Delsarte–Yudin bounds for 88 particles on the sphere S² with the flat-topped repulsion exp(−(r/0.6)⁸)

N = 88 classical particles lie on the unit sphere in ℝ³, and r is the chord between two. The energy E sums exp(−(r/0.6)⁸) over all 3828 pairs, and E₀ is its minimum. Particles may coincide.

Bounds are rounded outwards (lower ones down, upper ones up). Gaps and the slack on the trial come from the printed bounds, and shares of the slack are rounded so that they add up.

Write exp(−(r/0.6)⁸) as f(t), with t = x·y = 1 − r²/2. The zonal polynomials of S² are P₁ = t, P₂ = (3t² − 1)/2, P₃ = (5t³ − 3t)/2, P₄ = (35t⁴ − 30t² + 3)/8, P₅ = (63t⁵ − 70t³ + 15t)/8, … By the addition theorem, each structure factor S_k = 1 + (1/44) Σ_pairs P_k(t) is a sum of squares. For h = Σ c_k P_k,
E = 3872 c₀ − 44 h(1) + Σ_pairs (f − h) + 44 Σ_(k≥1) c_k S_k,
so E₀ ≥ 3872 c₀ − 44 h(1) if h ≤ f and c₁, c₂, … ≥ 0. Numerically f = 0.0816 + 0.223 P₁ + 0.307 P₂ + 0.314 P₃ + 0.249 P₄ + 0.137 P₅ + 0.0126 P₆ − 0.0877 P₇ − 0.140 P₈ − 0.139 P₉ + … The negative P₇ term rules out h = f.

Linear programs find h, and interval arithmetic proves h ≤ f. The dual optimum (uncertified) gives a particle w partners at each contact point t, and its first negative S_k shows the least degree worth trying next. Up to degree 3 nothing beats h = 0 noticeably.
degree | t (w) with w ≥ 0.01 | f(t) | lower bound | next S_k ≤ −0.002 (k ≤ 30) | seconds
4 | −1 (9.7), −0.299 (44.5), 0.669 (32.8) | <10⁻¹², <10⁻¹², 1×10⁻⁵ | 0.01 | S₅ = −34 | 0.04
5 | −0.778 (24.1), −0.013 (38.6), 0.753 (24.3) | <10⁻¹², <10⁻¹², 0.029 | 30.0 | S₆ = −26 | 0.08
7 | −0.878 (13.4), −0.417 (25.6), 0.205 (27.2), 0.741 (18.5), 1 (2.2) | <10⁻¹², <10⁻¹², <10⁻¹², 0.014, 1 | 108.2 | S₈ = −5.5 | 0.04
9 | −1 (2.2), −0.812 (14.2), −0.369 (23.9), 0.216 (25.9), 0.737 (18.5), 1 (2.3) | <10⁻¹², <10⁻¹², <10⁻¹², <10⁻¹², 0.01, 1 | 110.1 | S₁₁ = −12 | 0.04
12 | −1 (0.94), …, −0.219 (12.5), 0.23 (24.3), 0.737 (18.4), 1 (2.3) | <10⁻¹², …, <10⁻¹², <10⁻¹², 0.01, 1 | 110.7 | S₁₃ = −9.5 | 0.1
30 | −0.908 (9.1), …, 0.125 (15.2), 0.303 (11.7), 0.738 (18.2), 1 (2.3) | <10⁻¹², …, <10⁻¹², <10⁻¹², 0.011, 1 | 111.4 | – | 0.2

The best of 300 descents puts the particles on 24 sites, to within r = 0.02: 1 site holding 5, 14 sites holding 4 and 9 sites holding 3. Between sites t runs from −0.961 to 0.73. Its S_k start 0.19, 0.050, 0.047, 0.26, 0.064, 0.25, 0.11, 7.2, 17. Its verified energy gives 111.4 ≤ E₀ ≤ 123.9. Relative to the upper bound, the gap is 100% at degree 4, 76% at 5, 13% at 7, 11% at 9, 11% at 12 and 10% at 30.

A short certificate is exactly
h = 0.03928 + 0.1187 P₁ + 0.1798 P₂ + 0.2095 P₃ + 0.1941 P₄ + 0.1467 P₅ + 0.0817 P₆ + 0.0302 P₇,
with h ≤ f proved on 28 subintervals. It has h(1) = 0.99998 against f(1) = 1, so E₀ ≥ 108.0. Its slack on the trial is 15.9. From unrounded values, the S_k supply 35.1% of that, including S₁ (6.4%), S₂ (2.5%), S₃ (2.7%), S₄ (14.3%), S₅ (2.6%) and S₆ (5.7%). The table shares out the rest, assigning the trial's pairs to the nearest local minimum of f − h.
t | P₁, P₂, P₃, P₄, P₅, P₆, P₇ | f | h | pairs | share of slack
−0.878 | −0.878, 0.656, −0.375, 0.084, 0.167, −0.339, 0.41 | <10⁻¹² | −2×10⁻⁶ | 505 | 4.0%
−0.418 | −0.418, −0.238, 0.444, −0.147, −0.245, 0.31, −0.031 | <10⁻¹² | −0.00003 | 1101 | 7.0%
0.205 | 0.205, −0.437, −0.286, 0.225, 0.312, −0.07, −0.294 | <10⁻¹² | −0.00005 | 1292 | 27.9%
0.741 | 0.741, 0.324, −0.094, −0.365, −0.411, −0.255, 0.002 | 0.01375 | 0.01371 | 809 | 26.0%
1 | 1, 1, 1, 1, 1, 1, 1 | 1.00000 | 0.99998 | 121 | under 0.1%

The same h gives E₀ ≥ 0.01964N² − 0.49999N for every N.
N | lower | trial's sites × occupancy | upper
86 | 102.2 | 1×5 + 12×4 + 11×3 | 117.8
87 | 105.1 | 1×5 + 13×4 + 10×3 | 120.8
88 | 108.0 | 1×5 + 14×4 + 9×3 | 123.9
89 | 111.0 | 3×5 + 11×4 + 10×3 | 129.0
90 | 114.0 | 2×5 + 16×4 + 4×3 + 2×2 | 133.0

Must particles come close? If all pairs have r ≥ r₀, h ≤ f is only needed there, and degree 30 gives E ≥ 113.0 for r₀ = 0.05, E ≥ 122.4 for r₀ = 0.1 and E ≥ 167.1 for r₀ = 0.2. The last exceeds the upper bound, so every ground state has a pair with r < 0.2.